The anatomy of a DQG certificate for H₂NO⁺ with N–O at 1.7 Å, (12e, 10o)

The model geometry is planar C2v, with these bond lengths in Å: N–O 1.16; each N–H 1.06. Angle: H1–N–H2 119°. From there N–O is set to 1.7 Å, the pieces moving rigidly. H is the Coulomb Hamiltonian of 12 electrons in the 10 natural orbitals of a ¹A₁ CASSCF/cc-pVDZ solution, with 2 inner orbitals (2 a₁) kept full. This finite model is defined by its integrals in double precision, and its lower bounds say nothing about the continuum.

Orbitals (C2v labels; main atomic weights):
1 (b₂): O 2p
2 (a₁): O 2s
3 (a₁): σ(N–H); N 2s 59%, H 1s 28%
4 (b₂): σ(N–H); N 2p 65%, H 1s 33%
5 (a₁): σ(N–O); O 2p 45%, N 2p 44%
6 (b₁): π(N–O); N 2p 50%, O 2p 50%
7 (b₁): π*(N–O); O 2p 50%, N 2p 50%
8 (a₁): σ*(N–O); O 2p 54%, N 2p 32%
9 (b₂): σ*(N–H); H 1s 62%, N 2p 31%
10 (a₁): σ*(N–H); H 1s 61%, N 2s 19%

The determinant Φ with occupations |2222220000⟩ lies at −129.8234 hartree. E is H's lowest singlet eigenvalue, in millihartree (mEh) from there, and −E will be called the correlation energy. Which spin and symmetry blocks of the D, Q and G conditions carry the lower bound, and which squares hold its slack?

Energy bounds are rounded outwards (lower ones down, upper ones up). The gaps and percentages that follow come from the printed numbers, except the channels' shares in Φ and Ψ, which are rounded to add up to 100%.

⟨H⟩ is linear in the one- and two-electron density matrices (the moments), so its minimum under conditions that every state obeys is a lower bound, here certified in interval arithmetic. The minimizing moments are called the optimum. With annihilators a, occupations n = a†a and their total N, ⟨B†B⟩ ≥ 0 for any linear combination B of monomials aa (D), a†a† (Q) or a†a (G). The moments are spin-invariant, and obey the sum rules ⟨X(N − 12)⟩ = ⟨XS_z⟩ = 0 for X = 1 or a†a. So the 12 electrons form 21 singlet and 45 triplet pairs, and the 8 holes 10 and 18. The singlet operators are P(p,q) = (a_p↑a_q↓ + a_q↑a_p↓)/√2, P(p,p) = a_p↑a_p↓ and C(p,q) = (a†_p↑a_q↑ + a†_p↓a_q↓)/√2, and the triplets are represented by R(p,q) = a_p↑a_q↑ and M(p,q) = a†_p↑a_q↓. Each condition thus splits into a singlet and a triplet channel, which are matrices with a row for each operator.

Full CI (3,644 ¹A₁ functions) gives a state Ψ with the leading weights |2222220000⟩ 0.711, |2222202000⟩ 0.172, |2222111100⟩ 0.038, |2222020200⟩ 0.028, |2222002200⟩ 0.018, |2211220011⟩ 0.0044 and occupations 1.997, 1.996, 1.981, 1.973, 1.860, 1.563, 0.439, 0.144, 0.024, 0.022. Another singlet lies only about 30 mEh higher, so an optimum may resemble a mixture of states more than Ψ. Ψ proves E ≤ −297.5 and is numerically exact, so a lower bound's gap to that is its own slack. DQG gives E ≥ −333.2 in 0.5 s, a gap of 35.7 mEh, or 12% of the correlation energy.

The multipliers found write H − L = Σ w B†B, with L the bound and w ≥ 0 in mEh, up to the sum rules and the spin average. So in Φ the squares add up to −L = 333.2 mEh. These are the largest, with the leading terms of each normalized B (all such details are uncertified).
block | terms of B that annihilate Φ | its other terms | w | ⟨B†B⟩ in Φ | product
G singlet A₁ | 0.43 C(5,8) − 0.34 C(6,7) + 0.31 C(10,10) + … | 0.31 C(3,3) − 0.31 C(1,1) + 0.28 C(4,4) − 0.25 C(7,6) − 0.23 C(2,2) + … | 2139 | 0.088 | 188
G singlet A₁ | 0.65 C(4,9) + 0.57 C(3,10) − 0.22 C(10,10) + … | −0.14 C(3,3) − 0.13 C(4,4) + 0.11 C(9,4) + 0.11 C(5,5) + 0.08 C(10,3) + … | 1097 | 0.023 | 25.2
Q singlet A₁ | 0.90 P†(2,2) − 0.23 P†(2,5) − 0.22 P†(2,3) + … | 0.08 P†(7,7) + 0.08 P†(8,8) | 1137 | 0.013 | 14.8
Q singlet A₁ | 0.54 P†(3,3) + 0.49 P†(2,5) + 0.38 P†(5,5) + … | 0.12 P†(7,7) + 0.12 P†(8,8) + 0.05 P†(9,9) + 0.04 P†(10,10) − 0.02 P†(8,10) | 419 | 0.032 | 13.4
That is 72% of the sum.

In Ψ they add up to the gap, and the bound would be exact if every B annihilated Ψ. These are the largest there.
block | terms of B that annihilate Φ | its other terms | w | ⟨B†B⟩ in Ψ | product
G singlet A₁ | 0.43 C(5,8) − 0.34 C(6,7) + 0.31 C(10,10) + … | 0.31 C(3,3) − 0.31 C(1,1) + 0.28 C(4,4) − 0.25 C(7,6) − 0.23 C(2,2) + … | 2139 | 0.0021 | 4.49
G singlet B₁ | 0.57 C(3,7) − 0.50 C(3,6) + 0.33 C(7,10) + … | 0.07 C(7,3) − 0.07 C(10,6) − 0.06 C(8,6) + 0.03 C(7,5) | 325 | 0.0076 | 2.47
G singlet A₁ | 0.65 C(4,9) + 0.57 C(3,10) − 0.22 C(10,10) + … | −0.14 C(3,3) − 0.13 C(4,4) + 0.11 C(9,4) + 0.11 C(5,5) + 0.08 C(10,3) + … | 1097 | 0.0013 | 1.43
G singlet A₁ | 0.42 C(5,8) − 0.40 C(3,10) + 0.37 C(3,5) + … | 0.21 C(5,5) − 0.19 C(3,3) − 0.11 C(7,6) + 0.09 C(8,5) − 0.07 C(4,4) + … | 410 | 0.0035 | 1.44
That is 28% of the sum.

Each channel's share of those two sums, over all its squares before rounding, and the bound without it:
channel | rows | in Φ | in Ψ | E ≥ without it | factor on the gap
D singlet | 55 | 3% | 4% | −336.7 | ×1.10
D triplet | 45 | < 1% | 4% | −334.7 | ×1.04
Q singlet | 55 | 18% | 17% | −401.9 | ×2.92
Q triplet | 45 | < 1% | 6% | −334.4 | ×1.03
G singlet | 100 | 72% | 55% | −1936 | ×45.9
G triplet | 100 | 7% | 14% | −347.6 | ×1.40

Without the G singlet, the optimum violates G, for example on orbitals 5 [σ(N–O)], 6 [π(N–O)], 7 [π*(N–O)] and 8 [σ*(N–O)]. Take B₁ = a†₇↑a₆↑, B₂ = a†₇↓a₆↓ and B₃ = a†₅↑a₈↑.
rounded mean of | Ψ | optimum
B₁†B₁ = n₆↑(1−n₇↑) = n₆↑ − n₆↑n₇↑ | 0.770 | 0.311
B₂†B₂ = n₆↓(1−n₇↓) = n₆↓ − n₆↓n₇↓ | 0.770 | 0.311
B₃†B₃ = (1−n₅↑)n₈↑ = n₈↑ − n₅↑n₈↑ | 0.060 | 0.249
B₁†B₂ = a†₆↑a₇↑a†₇↓a₆↓ = −a†₆↑a†₇↓a₇↑a₆↓ | 0.003 | −0.102
B₁†B₃ = a†₆↑a₇↑a†₅↑a₈↑ = −a†₅↑a†₆↑a₈↑a₇↑ | 0.017 | 0.242
B₂†B₃ = a†₆↓a₇↓a†₅↑a₈↑ = −a†₅↑a†₆↓a₈↑a₇↓ | 0.105 | 0.277
For B = B₁ + B₂ − B₃, the last column gives ⟨B†B⟩ = 0.311 + 0.311 + 0.249 − 2×0.102 − 2×0.242 − 2×0.277 = −0.371, against 1.362 in Ψ.

Without the Q singlet, the optimum violates Q, for example on orbital 1 [O 2p]. For B = a†₁↑a†₁↓, B†B = (1−n₁↑)(1−n₁↓) = 1 − n₁↑ − n₁↓ + n₁↑n₁↓ has the mean 0.001 in Ψ, but −0.046 in that optimum.

Without the G triplet, the optimum violates G, for example on orbitals 7 [π*(N–O)] and 8 [σ*(N–O)]. Take B₁ = a†₇↑a₇↓ and B₂ = a†₈↑a₈↓.
rounded mean of | Ψ | optimum
B₁†B₁ = (1−n₇↑)n₇↓ = n₇↓ − n₇↑n₇↓ | 0.023 | 0.017
B₂†B₂ = (1−n₈↑)n₈↓ = n₈↓ − n₈↑n₈↓ | 0.022 | 0.012
B₁†B₂ = a†₇↓a₇↑a†₈↑a₈↓ = a†₇↓a†₈↑a₈↓a₇↑ | −0.019 | −0.025
In the last column the cross term's size exceeds the Cauchy–Schwarz limit √(0.017×0.012) = 0.014. For B = B₁ + B₂, ⟨B†B⟩ = 0.017 + 0.012 − 2×0.025 = −0.021, against 0.007 in Ψ.

Without the D singlet, the optimum violates D, for example on orbitals 6 [π(N–O)], 7 [π*(N–O)] and 9 [σ*(N–H)]. Take B₁ = a₇↓a₆↑ and B₂ = a₉↓a₉↑.
rounded mean of | Ψ | optimum
B₁†B₁ = n₆↑n₇↓ | 0.015 | 0.031
B₂†B₂ = n₉↑n₉↓ | 0.006 | 0.007
B₁†B₂ = a†₆↑a†₇↓a₉↓a₉↑ | 0.000 | 0.023
In the last column the cross term's size exceeds the Cauchy–Schwarz limit √(0.031×0.007) = 0.015. For B = B₁ − 2B₂, ⟨B†B⟩ = 0.031 + 4×0.007 − 4×0.023 = −0.033, against 0.039 in Ψ.

Without the D triplet, the optimum violates D, for example on orbitals 4 [σ(N–H)] and 9 [σ*(N–H)]. For B = a₉↑a₄↑, B†B = n₄↑n₉↑ has the mean 0.0025 in Ψ, but −0.0018 in that optimum.

Dropping a single symmetry block of G gives these lower bounds, and factors on the gap.
symmetry | rows | singlet | triplet
A₁ | 38 | −1911 (×45.2) | −347.3 (×1.39)
A₂ | 12 | −334.0 (×1.02) | −333.4 (×1.01)
B₁ | 20 | −339.7 (×1.18) | −333.2 (×1.00)
B₂ | 30 | −344.0 (×1.30) | −334.7 (×1.04)